Density-matrix bounds for H₂AlPH₂ as it twists about Al–P, (6e, 6o)

The model geometry is Cs, with these bond lengths in Å: Al–P 2.33; Al–H1, Al–H2 1.59; P–H3, P–H4 1.42. Angles: H1–Al–P 119°, H3–P–Al 96°. Dihedrals: H1–Al–P–H3 45°, H2–Al–P–H3 −141°. From there the two halves turn rigidly about Al–P, until the dihedral H1–Al–P–H3 is θ = 0°, 30°, 60°, 90°, 120°, 150° and 180°. At each point H is the Coulomb Hamiltonian of 6 electrons in the 6 natural orbitals of a singlet CASSCF/cc-pVDZ solution, with 13 inner orbitals kept full. This finite model is defined by its integrals in double precision, and its lower bounds say nothing about the continuum.

Orbitals at 30° (main atomic weights; outer means beyond the valence shells):
1: σ(Al–P, P–H4); P 3s 46%, P 3p 22%
2: σ(P–H4); P 3p 50%, H4 1s 39%
3: on P; P 3p 73%, P 3s 12%
4: σ*(P–H4); P 3p 34%, H4 1s 29%, non-valence 17%
5: σ*(P–H4); P 3p 28%, H4 1s 14%, Al 3p 13%, non-valence 35%
6: partly outer

E(θ) is H's lowest singlet eigenvalue, in millihartree (mEh) from −584.974 hartree. The correlation energy will mean its depth below the restricted Hartree–Fock solution of H that is reached from Φ, the closed-shell determinant of these orbitals with most weight in that state. How do the lower bounds hold up along this path, and do MP2 or coupled cluster fall below them?

Energy bounds are rounded outwards (lower ones down, upper ones up), and MP2, CCSD and CCSD(T) energies towards E. The bounds' gaps, and the percentages that follow, come from the printed numbers.

⟨H⟩ is linear in the one- and two-electron density matrices (the moments), so its minimum under conditions that every state obeys is a lower bound, here certified in interval arithmetic. The minimizing moments are called the optimum. With annihilators a, occupations n = a†a and their total N, ⟨B†B⟩ ≥ 0 for any linear combination B of monomials aa (D), a†a† (Q) or a†a (G). For aaa (T1) or a†aa (T2), the three-electron terms cancel in ⟨B†B + BB†⟩ ≥ 0. The moments are spin-invariant, and obey the sum rules ⟨X(N − 6)⟩ = ⟨XS_z⟩ = 0 for X = 1 or a†a.

Full CI gives the trial state Ψ, which is numerically exact, so the gaps below are the lower bounds' own slack.
θ | natural occupations | weight of Φ | correlation energy | E ≤
0° | 1.99 1.97 1.96 0.04 0.02 0.02 | 0.96 | 44.0 | −41.261
30° | 1.99 1.97 1.96 0.04 0.02 0.02 | 0.96 | 44.1 | −43.860
60° | 1.99 1.97 1.96 0.04 0.02 0.02 | 0.96 | 43.6 | −43.367
90° | 1.99 1.97 1.97 0.03 0.02 0.02 | 0.97 | 42.9 | −40.241
120° | 1.99 1.97 1.97 0.03 0.02 0.02 | 0.97 | 42.8 | −37.631
150° | 1.99 1.97 1.97 0.03 0.02 0.02 | 0.97 | 43.3 | −37.994
180° | 1.99 1.97 1.96 0.04 0.02 0.02 | 0.96 | 43.8 | −40.721

Lower bounds, with each gap as a share of the correlation energy:
θ | DQ | DQG | DQG+T1 | DQG+T1+T2
0° | −130.8 (203%) | −50.19 (20%) | −42.716 (3.3%) | −41.370 (0.25%)
30° | −132.5 (201%) | −52.42 (19%) | −45.237 (3.1%) | −43.963 (0.23%)
60° | −128.7 (196%) | −51.66 (19%) | −44.699 (3.1%) | −43.463 (0.22%)
90° | −123.3 (194%) | −48.61 (20%) | −41.604 (3.2%) | −40.336 (0.22%)
120° | −122.2 (198%) | −46.38 (20%) | −39.080 (3.4%) | −37.732 (0.24%)
150° | −125.8 (203%) | −47.09 (21%) | −39.503 (3.5%) | −38.102 (0.25%)
180° | −129.9 (204%) | −49.69 (20%) | −42.189 (3.4%) | −40.830 (0.25%)
mean seconds | 0.06 | 0.1 | 0.2 | 1.3

Next is the DQG optimum, uncertified. An eigenvalue is the least value of a condition's mean square over B with coefficients of norm 1 (– if above −10⁻⁵).
θ | DQG gap | largest difference from Ψ's occupations | T1 eigenvalue | T2 eigenvalue | gap closed by T1
0° | 8.929 | 0.0086 | −0.0085 | −0.011 | 84%
30° | 8.56 | 0.0083 | −0.0081 | −0.011 | 84%
60° | 8.293 | 0.0078 | −0.0079 | −0.010 | 84%
90° | 8.369 | 0.0078 | −0.0079 | −0.010 | 84%
120° | 8.749 | 0.0081 | −0.0082 | −0.011 | 83%
150° | 9.096 | 0.0086 | −0.0086 | −0.011 | 83%
180° | 8.969 | 0.0086 | −0.0085 | −0.011 | 84%

At 30°, Ψ has the leading weights |222000⟩ 0.964, |220200⟩ 0.0055, |211101⟩ 0.0048 (digits are occupations of that point's natural orbitals, in order). The DQG optimum violates T1, for example on orbitals 1 [σ(Al–P, P–H4)], 3 [on P] and 4, 5 [σ*(P–H4)]. Take B₁ = a₄↑a₃↑a₁↑ and B₂ = a₅↑a₃↑a₁↑ (braces are anticommutators).
rounded mean of | Ψ | DQG
{B₁†, B₁} = n₁↑n₃↑n₄↑ + (1−n₁↑)(1−n₃↑)(1−n₄↑) = 1 − n₁↑ − n₃↑ − n₄↑ + n₁↑n₃↑ + n₁↑n₄↑ + n₃↑n₄↑ | 0.0072 | 0.0077
{B₂†, B₂} = n₁↑n₃↑n₅↑ + (1−n₁↑)(1−n₃↑)(1−n₅↑) | 0.0022 | −0.0003
{B₁†, B₂} = [n₁↑n₃↑ − (1−n₁↑)(1−n₃↑)]a†₄↑a₅↑ = −(1 − n₁↑ − n₃↑)a†₄↑a₅↑ | 0.0034 | 0.0034
The last column's −0.0003 for B₂ is already impossible, and the cross term makes it worse. For B = B₁ − 2B₂, ⟨B†B + BB†⟩ = 0.0077 − 4×0.0003 − 4×0.0034 = −0.0071, against 0.0024 in Ψ. Alone, this 2×2 block gives E ≥ −52.21, closing 2.5% of the gap.

That optimum also violates T2, for example on orbitals 2 [σ(P–H4)], 3 [on P] and 4, 5 [σ*(P–H4)]. Take B₁ = a†₃↓a₅↑a₂↑ and B₂ = a†₅↓a₅↑a₄↑.
rounded mean of | Ψ | DQG
{B₁†, B₁} = n₂↑(1−n₃↓)n₅↑ + (1−n₂↑)n₃↓(1−n₅↑) = n₃↓ − n₂↑n₃↓ + n₂↑n₅↑ − n₃↓n₅↑ | 0.0141 | 0.0134
{B₂†, B₂} = n₄↑n₅↑(1−n₅↓) + (1−n₄↑)(1−n₅↑)n₅↓ | 0.0021 | 0.0000
{B₁†, B₂} = [n₅↑ + (1−n₅↑)]a†₂↑a†₅↓a₄↑a₃↓ = a†₂↑a†₅↓a₄↑a₃↓ | −0.0038 | −0.0045
In the last column B₂ has a mean square of about zero, which by Cauchy–Schwarz leaves no room for such a cross term. For B = B₁ + 2B₂, ⟨B†B + BB†⟩ = 0.0134 + 4×0.0000 − 4×0.0045 = −0.0046, against 0.0073 in Ψ. Alone, this 2×2 block gives E ≥ −52.30, closing 1.4% of the gap.

At 120°, Ψ has the leading weights |222000⟩ 0.966, |211110⟩ 0.0060, |211101⟩ 0.0050. The DQG optimum violates T1, for example on orbitals 1, 2 [σ(Al–P, P–H4)], 3 [on P], 4 [σ*(P–H4)] and 5 [σ*(Al–P, P–H4)]. Take B₁ = a₄↑a₂↑a₁↑ and B₂ = a₅↑a₃↑a₁↑.
rounded mean of | Ψ | DQG
{B₁†, B₁} = n₁↑n₂↑n₄↑ + (1−n₁↑)(1−n₂↑)(1−n₄↑) = 1 − n₁↑ − n₂↑ − n₄↑ + n₁↑n₂↑ + n₁↑n₄↑ + n₂↑n₄↑ | 0.0075 | 0.0079
{B₂†, B₂} = n₁↑n₃↑n₅↑ + (1−n₁↑)(1−n₃↑)(1−n₅↑) | 0.0032 | 0.0006
{B₁†, B₂} = [n₁↑ + (1−n₁↑)]a†₂↑a†₄↑a₅↑a₃↑ = a†₂↑a†₄↑a₅↑a₃↑ | 0.0042 | 0.0045
In the last column the cross term's size exceeds the Cauchy–Schwarz limit √(0.0079×0.0006) = 0.0022. For B = B₁ − 2B₂, ⟨B†B + BB†⟩ = 0.0079 + 4×0.0006 − 4×0.0045 = −0.0077, against 0.0035 in Ψ. Alone, this 2×2 block, the better of two tried, gives E ≥ −46.21, closing 1.9% of the gap.

At 150°, where the DQG gap is largest in mEh, Ψ has the leading weights |222000⟩ 0.965, |211110⟩ 0.0055, |211101⟩ 0.0054. The DQG optimum violates T1, for example on orbitals 1, 2 [σ(Al–P, P–H4)], 3 [on P], 4 [σ*(P–H4)] and 5 [σ*(Al–P, P–H)]. Take B₁ = a₄↑a₂↑a₁↑ and B₂ = a₅↑a₃↑a₁↑.
rounded mean of | Ψ | DQG
{B₁†, B₁} = n₁↑n₂↑n₄↑ + (1−n₁↑)(1−n₂↑)(1−n₄↑) = 1 − n₁↑ − n₂↑ − n₄↑ + n₁↑n₂↑ + n₁↑n₄↑ + n₂↑n₄↑ | 0.0074 | 0.0079
{B₂†, B₂} = n₁↑n₃↑n₅↑ + (1−n₁↑)(1−n₃↑)(1−n₅↑) | 0.0026 | 0.0000
{B₁†, B₂} = [n₁↑ + (1−n₁↑)]a†₂↑a†₄↑a₅↑a₃↑ = a†₂↑a†₄↑a₅↑a₃↑ | −0.0037 | −0.0040
In the last column B₂ has a mean square of about zero, which by Cauchy–Schwarz leaves no room for such a cross term. For B = B₁ + 2B₂, ⟨B†B + BB†⟩ = 0.0079 + 4×0.0000 − 4×0.0040 = −0.0081, against 0.0030 in Ψ. Alone, this 2×2 block gives E ≥ −46.86, closing 2.5% of the gap.

That optimum also violates T2, for example on orbitals 4 [σ*(P–H4)] and 5 [σ*(Al–P, P–H)]. For B = a†₅↓a₅↑a₄↑, {B†, B} = n₄↑n₅↑(1−n₅↓) + (1−n₄↑)(1−n₅↑)n₅↓ = n₅↓ + n₄↑n₅↑ − n₄↑n₅↓ − n₅↑n₅↓ has the mean 0.0014 in Ψ, but −0.0012 in that optimum. Alone, this inequality gives E ≥ −47.02, closing 0.8% of the gap.

MP2, CCSD (iterated from the CISD amplitudes) and CCSD(T) are floating-point values for the same H, on the restricted Hartree–Fock solution that Φ relaxes to.
θ | HOMO–LUMO gap (hartree) | MP2 | CCSD | CCSD(T)
0° | 0.67 | −29.6 | −40.82 | −41.122
30° | 0.66 | −32.2 | −43.44 | −43.725
60° | 0.67 | −31.8 | −42.96 | −43.237
90° | 0.68 | −28.8 | −39.82 | −40.113
120° | 0.69 | −26.2 | −37.19 | −37.499
150° | 0.69 | −26.5 | −37.54 | −37.855
180° | 0.68 | −29.1 | −40.28 | −40.583
All the values shown lie above the upper bounds, and so above E.

One point's lower bound and another's upper bound enclose E(120°) − E(30°), which the trial energies put at 6.229.
conditions | at least | at most | width over that
DQG | −46.38 − (−43.860) = −2.52 | −37.631 − (−52.42) = 14.789 | 278%
DQG+T1 | −39.080 − (−43.860) = 4.78 | −37.631 − (−45.237) = 7.606 | 45%
DQG+T1+T2 | −37.732 − (−43.860) = 6.128 | −37.631 − (−43.963) = 6.332 | 3.3%
DQG+T1+T2 proves that 30° is the lowest of these points in this orbital space, whereas DQG+T1 cannot rule out 60°.